Vibrational levels v = 0 to 7 of ⁷⁵As²H⁺

The ²Π state of ⁷⁵As²H⁺, not rotating and with electron spin ignored, is modelled in cm⁻¹ on the whole line by

H = −19.34 d²/dx² + V, V = 31660y² − 800y³ + 1200y⁴ − 700y⁵, y = 1 − e⁻ˣ < 1.

Here x = 1.5(r − 1.534) for a bond length r in Å, and the reduced mass 1.9614 u gives the kinetic coefficient K = 19.34. V was fitted to CCSD(T)/def2-TZVPP energies from 1.22 to 2.19 Å (rms error 4 cm⁻¹ about its unrounded minimum) and made to keep a single well outside that range; the rounded numbers define H.

Enclose the eigenvalues E₀ < … < E₇. Could a single Morse curve have these 8 levels? All claims are about this model, not about experiment.

Bounds, including derived ones and any figure marked "at least", are rounded outwards (lower ones down, upper ones up). Unless stated otherwise, widths and differences come from the printed numbers.

A lower bound on E₇ from a trial function needs one on E₈ first. The Morse curve M = 31360y² lies under V, since V − M ≈ 300y² − 800y³ + 1200y⁴ − 700y⁵ is never negative for y ≤ 1 (Sturm's theorem). Its levels, 1557.565(v + ½) − 19.34(v + ½)², are lower bounds by the min–max principle: E₀ ≥ 773.9, E₁ ≥ 2292.8, E₂ ≥ 3773.0, E₃ ≥ 5214.5, E₄ ≥ 6617.4, E₅ ≥ 7981.5, E₆ ≥ 9307.0, E₇ ≥ 10593.8 and E₈ ≥ 11841.9.

As trial functions take φ_v = exp(−(40.01 − v)x − 40.64e⁻ˣ) L_v^(80.02 − 2v)(81.28e⁻ˣ), with L a Laguerre polynomial. They are the eigenfunctions of a Morse curve close to 31942(y − 0.0032)², and their mean energies ε and variances σ² are rational. Kato's inequalities, ε − σ²/(β − ε) ≤ E_v ≤ ε + σ²/(ε − α) for E_(v−1) ≤ α < ε < β ≤ E_(v+1), pass each level's best bound so far to its neighbour. Going down, the first step is 10658.510 − 2101.9/(11841.9 − 10658.510) for E₇. Going up from E₀ ≤ 778.32, the first step is 2305.078 + 827.2/1526.758 for E₁.

v | ε | σ² | lower | upper
0 | 778.311 | 372.6 | 778.06 | 778.32
1 | 2305.078 | 827.2 | 2304.52 | 2305.62
2 | 3793.642 | 930.6 | 3792.99 | 3794.27
3 | 5243.852 | 858.7 | 5243.24 | 5244.45
4 | 6655.568 | 784.9 | 6654.99 | 6656.13
5 | 8028.661 | 872.5 | 8028.00 | 8029.30
6 | 9363.011 | 1269 | 9362.03 | 9363.97
7 | 10658.510 | 2101.9 | 10656.73 | 10660.14

Lehmann's method uses all functions at once: if (H − λ)(H − 11841.9) is negative on a j-dimensional space, at least j levels lie between λ and 11841.9, and as at most 8 lie below that, E_(8−j) > λ. Take exp(−(33.01 + k)x − 40.64e⁻ˣ) for k = 0, …, N − 1, which span φ₀ to φ₇ at N = 8. With Ritz values from above, the widths for some of the levels, in parts per million of the fundamental (1527 cm⁻¹), are as follows. The first row is the table above, and the others are taken before rounding. Only the first row's time includes optimizing the exponents.

functions | E₀ | E₁ | E₃ | E₅ | E₆ | E₇ | time
one each | 170 | 720 | 790 | 850 | 1300 | 2200 | 700 ms
N = 8 | 0.0063 | 0.17 | 11 | 110 | 280 | 1000 | 8 ms
N = 12 | <0.001 | <0.001 | <0.001 | 0.014 | 0.062 | 2.0 | 10 ms
N = 16 | <0.001 | <0.001 | <0.001 | <0.001 | <0.001 | 0.0058 | 20 ms

Combining the same 8 functions divides the width by 27000 for E₀, and by 2.2 for E₇. For v = 2, 3 and 4, ε is provably below E_v (by up to 0.053), so the mean alone would have been a false upper bound. The best of these enclosures for ⁷⁵As²H⁺, rounded outwards, are:

v | E_v | E_v − 2E_(v−1) + E_(v−2)
0 | [778.0822, 778.0823] | –
1 | [2304.9952, 2304.9953] | –
2 | [3793.6548, 3793.6549] | [−38.2536, −38.2532]
3 | [5243.9049, 5243.9050] | [−38.4097, −38.4093]
4 | [6655.6025, 6655.6026] | [−38.5527, −38.5523]
5 | [8028.6171, 8028.6172] | [−38.6832, −38.6828]
6 | [9362.8300, 9362.8301] | [−38.8019, −38.8015]
7 | [10658.1340, 10658.1341] | [−38.9091, −38.9087]

A Morse spectrum has equal second differences, so these levels are not one. Extrapolating it from the lowest three gives 21E₂ − 35E₁ + 15E₀ for v = 7. That lies in [10663.1483, 10663.1554], and is too high by at least 5.0 cm⁻¹.

Gaps and ratios use the printed bounds unless stated. Intermediate decimals and uncertified values are each rounded from full precision.